Barta bounds for the even (2,0) level of charges 2 and 1 in a plane at R = 5

An electron in ℝ² has H = −½Δ − 2/r_A − 1/r_B in atomic units, with A and B fixed 5 apart. With ξ = (r_A+r_B)/5 and η = (r_B−r_A)/5, the even (2,0) state is f(ξ)g(η), where f has 2 nodes and g has no node. We enclose its energy E without any integral.

Bounds are rounded outwards (lower ones down, upper ones up). Gaps come from the printed bounds.

For E = −(2/25)p², 2r_Ar_B(H−E) acts on fg as the sum of
X = −(ξ²−1)∂² − ξ∂ + p²(ξ²−1) − 15ξ and Y = −(1−η²)∂² + η∂ + p²(1−η²) − 5η.
X's third eigenvalue α and Y's lowest β grow with p and cancel at this level, so α + β ≥ 0 at some p proves E ≥ −(2/25)p². Barta's inequality, applied between the nodes, keeps them within the ranges of Xf/f and Yg/g for trial functions with the right numbers of nodes. These ratios have poles unless Xf and Yg vanish at the nodes.

From below, take p = 2.345, t = (ξ−1)/(ξ+1) in [0,1), and f = (ξ+1)^(2.699) e^(−2.345ξ)h(t). Then Xf/f has the term (4.69×3.199 − 15)ξ ≥ 0.00331, and the rest is −14.0078 − 5.9351t − [t(1−t)²h″ + (0.5 − 5.982t − 3.898t²)h′]/h. Put h = (t−0.0344)(t−0.2556)exp(∫v dt) with v ≈ 0.0054 + 0.0209t, which makes Xf vanish at 0.0344 and 0.2556. That makes the rest
2.4805 − 0.1600t + 0.3210t² − 0.0230t³ + 0.0006t⁴ − 0.0004t⁵,
whose turning and end values are 2.4805 at t = 0, 2.4602 at 0.26 and 2.6187 at 1. Adding the ξ term's 0.00331, α ≥ 2.463.
Put g = exp(∫v dη) with v = 2.763 − 0.141η. Then Yg/g = 5.4990 − 5η − 5.4990η² − (1−η²)(7.4932 − 0.7792η + 0.0199η²) + η(2.763 − 0.141η)
= −1.9941 − 1.4578η + 1.8333η² − 0.7792η³ + 0.0199η⁴,
whose turning and end values are 2.0960 at η = −1, −2.3789 at 0.72, −2.3762 at 0.92 and −2.3780 at 1. So β ≥ −2.379, α + β ≥ 0.084, and E ≥ −(2/25)(2.345)² ≥ −0.4400. Here and below, coefficients are shown rounded, but each step and value uses the exact ones.

From above, take p = 2.3, and f = (ξ+1)^(2.76) e^(−2.3ξ)h(t). Then Xf/f has the term (4.6×3.26 − 15)ξ ≤ −0.004, and the rest is −14.076 − 6.238t − [t(1−t)²h″ + (0.5 − 5.68t − 4.02t²)h′]/h. Put h = (t−0.036)(t−0.262)exp(∫v dt) with v ≈ 0.099 − 0.360t, which makes Xf vanish at 0.036 and 0.262. That makes the rest
1.672 + 2.687t − 5.336t² + 0.071t³ + 0.330t⁴ − 0.130t⁵,
whose turning and end values are 1.672 at t = 0, 2.013 at 0.25 and −0.706 at 1. Adding the ξ term's −0.004, α ≤ 2.01.
Put g = exp(∫v dη) with v = 4.92 − 2.15η. Then Yg/g = 5.29 − 5η − 5.29η² − (1−η²)(22.056 − 21.156η + 4.623η²) + η(4.92 − 2.15η)
= −16.766 + 21.076η + 9.994η² − 21.156η³ + 4.623η⁴,
whose turning and end values are −2.070 at η = −1, −22.144 at −0.42, −2.080 at 0.92 and −2.230 at 1. So β ≤ −2.07, α + β ≤ −0.06, and E ≤ −(2/25)(2.3)² ≤ −0.423.

At p = 2.345, α's floor 2.463 becomes −4.62 with the node 0.0344 at 0.0244, −70.26 with the node 0.0344 at 0.0444, −23.48 with the node 0.2556 at 0.2456 and 1.00 with the node 0.2556 at 0.2656. At p = 2.345, β's floor −2.379 becomes −5.15 without the coefficient 2.763 and −2.73 without the coefficient −0.141. Without (ξ+1)^(2.699), Xf/f would fall like −12.655ξ and give no bound.

Tuning p, the nodes and the polynomials in the two exponents, of the listed degrees in t and η, gives these bounds on E. It starts from a fit to the finite-difference results below. The slack is how far the floors lie under α and β at the true p.
degrees | lower | upper | gap/(−E) | slack under α, β | time
2, 0 | −0.511 | −0.274 | 54% | 4×10⁻⁶, 3 | 0.2 s
2, 1 | −0.439 | −0.379 | 14% | 4×10⁻⁶, 0.03 | 0.1 s
3, 2 | −0.4375 | −0.4293 | 1.9% | <10⁻⁶, 0.004 | 0.2 s
3, 3 | −0.4375 | −0.4362 | 0.30% | <10⁻⁶, 0.0009 | 0.2 s
4, 4 | −0.43740 | −0.43716 | 0.055% | <10⁻⁶, 0.0003 | 0.2 s
5, 6 | −0.437391 | −0.437373 | 0.0041% | <10⁻⁶, 7×10⁻⁵ | 0.2 s
6, 8 | −0.4373904 | −0.4373872 | 0.00073% | <10⁻⁶, 5×10⁻⁵ | 0.3 s

Finite differences, uncertified, give E ≈ −0.437389 and α = −β ≈ 2.380, with f vanishing at t ≈ 0.035 and 0.257. At degree 2, the best Yg/g touches its floor at 0.73 (weight 0.37) and 1.00 (weight 0.63), the weights being the Lagrange multipliers of the search for the highest floor. As a distribution these have ⟨η⟩ = 0.90 and ⟨η²⟩ = 0.83, against the true 0.90 and 0.83.